A correlation in the hard-core lattice gas on the star (3.12.12) lattice with two types of bond

The infinite star (3.12.12) lattice has sites A to F in each cell (x,y). With a bare letter meaning cell 0, the bonds of type 1 are the translates of A–B, A–C, B–C, D–E, D–F and E–F; those of type 2 are the translates of A–F(0,−1), B–E(−1,0) and C–D. Each site holds n = 0 or 1 particles. The Boltzmann weight has a factor (1 − nᵢnⱼ) for each bond of type 1, (1/3)^(nᵢnⱼ) for each bond of type 2 and 4^nᵢ for each site. Bound ⟨nᵢnⱼ⟩ on sites A and F(0,−1), averaged over the lattice's symmetries, in any periodic Gibbs state.

Bounds are rounded outwards (lower ones down, upper ones up), and the gaps between them come from the printed numbers.

Averaging over lattice symmetries keeps a state Gibbs. In a Gibbs state any finite set of free sites has Boltzmann probabilities given its boundary (the Dobrushin–Lanford–Ruelle equations), but the boundary's distribution is unknown. So any quantity's average lies between its least and greatest conditional mean, and terms that average to zero by symmetry may be added to it first. The tables give these conditional means, with one boundary state for each distinct row of means, and in each ⟨X⟩ is the wanted average. Boundary states that break an exclusion, or leave the free sites no allowed state, cannot occur and are left out.

Let site 0 = A be free, with the boundary 1 = B, 2 = C, 3 = F(0,−1). Take X = n₀n₃, Y = (n₁ + n₂)/2, V = n₃ and W = n₀. By symmetry ⟨Y⟩ = ⟨V⟩ and ⟨W⟩ = ⟨Y⟩.
boundary | odds 0:1 | X | Y | V | W | X + (10/19)(Y − V) + (16/79)(W − Y)
000 | 1:4 | 0 | 0 | 0 | 4/5 | 64/395
001 | 3:4 | 4/7 | 0 | 1 | 4/7 | 0.161
010 | 1:0 | 0 | 1/2 | 0 | 0 | 0.162
011 | 1:0 | 0 | 1/2 | 1 | 0 | −0.364
X is least at 000, 010 and 011, so ⟨X⟩ ≥ 0. X + (10/19)(Y − V) + (16/79)(W − Y) is greatest at 000, so ⟨X⟩ ≤ 64/395.

Let sites 0 = A and 1 = B be free, with the boundary 2 = C, 3 = F(0,−1), 4 = E(−1,0). Take X = (n₀n₃ + n₁n₄)/2, Y = (n₀ + n₁)/2, V = (n₃ + n₄)/2 and W = n₂. By symmetry ⟨Y⟩ = ⟨V⟩ and ⟨W⟩ = ⟨V⟩.
boundary | odds 00:01:10 | X | Y | V | W | X + (1/5)(W − V) | X + (5/21)(Y − V) + (2/19)(W − V)
000 | 1:4:4 | 0 | 4/9 | 0 | 0 | 0 | 0.106
001 | 3:4:12 | 2/19 | 8/19 | 1/2 | 0 | 0.005 | 0.034
011 | 3:4:4 | 4/11 | 4/11 | 1 | 0 | 0.164 | 67/627
100 | 1:0:0 | 0 | 0 | 0 | 1 | 0.200 | 0.105
101 | 1:0:0 | 0 | 0 | 1/2 | 1 | 0.100 | −0.066
111 | 1:0:0 | 0 | 0 | 1 | 1 | 0 | −0.238
X + (1/5)(W − V) is least at 000 and 111, so ⟨X⟩ ≥ 0. X + (5/21)(Y − V) + (2/19)(W − V) is greatest at 011, so ⟨X⟩ ≤ 67/627.

Let sites 0 = A, 1 = B and 2 = C be free, with the boundary 3 = F(0,−1), 4 = E(−1,0), 5 = D. Take X = (n₀n₃ + n₁n₄ + n₂n₅)/3, Y = (n₀ + n₁ + n₂)/3 and V = (n₃ + n₄ + n₅)/3. By symmetry ⟨Y⟩ = ⟨V⟩.
boundary | odds 000:001:010:100 | X | Y | V | X + (8/63)(Y − V) | X + (10/39)(Y − V)
000 | 1:4:4:4 | 0 | 4/13 | 0 | 0.039 | 40/507
001 | 3:4:12:12 | 4/93 | 28/93 | 1/3 | 76/1953 | 0.035
011 | 3:4:4:12 | 8/69 | 20/69 | 2/3 | 0.068 | 0.019
111 | 3:4:4:4 | 4/15 | 4/15 | 1 | 0.174 | 0.0786
X + (8/63)(Y − V) is least at 001, so ⟨X⟩ ≥ 76/1953. X + (10/39)(Y − V) is greatest at 000, so ⟨X⟩ ≤ 40/507.

Using every such identity gives a linear program for the boundary states' probabilities. Each row below adds one set of free sites, which replaces any that it contains. Gaps are relative to |⟨nᵢnⱼ⟩|, which is 0.0477 at the last row's midpoint.
region added | unknowns | ⟨nᵢnⱼ⟩ ≥ | ⟨nᵢnⱼ⟩ ≤ | gap | time
each single site | 4 | 0.000 | 0.162 | 340% | <0.01 s
A, B | 6 | 0.038 | 0.079 | 86% | <0.01 s
F(0,−1), A | 10 | 0.038 | 0.079 | 86% | <0.01 s
A, B, C | 8 | 0.038 | 0.079 | 86% | <0.01 s
E(−1,0), A, B | 16 | 0.038 | 0.066 | 59% | 0.02 s
A, B, C, D | 7 | 0.038 | 0.066 | 59% | <0.01 s
D(−1,0), E(−1,0), A, B, C | 16 | 0.0461 | 0.0504 | 9.0% | 0.02 s
D(−1,0), E(−1,0), F(−1,0), A, B, C | 7 | 0.0462 | 0.0504 | 8.8% | <0.01 s
D(0,−1), E(0,−1), F(0,−1), A(1,−1), B(1,−1), A, B | 27 | 0.0464 | 0.0504 | 8.4% | 0.03 s
E(0,−1), F(0,−1), A(1,−1), B(1,−1), C(1,−1), A, B, C | 47 | 0.04744 | 0.04805 | 1.3% | 0.07 s

In row 10, the range is [0.0336, 0.1109] from one region and its own symmetries alone, [0.0462, 0.0504] with identities between single sites and [0.0474, 0.0481] with those between pairs. With the weight (1/3)^(nᵢnⱼ) changed to w^(nᵢnⱼ), row 10 gives [0.0215, 0.0227] at w = 1/8, [0.0319, 0.0330] at w = 1/5, [0.0628, 0.0631] at w = 1/2 and [0.0753, 0.0754] at w = 2/3.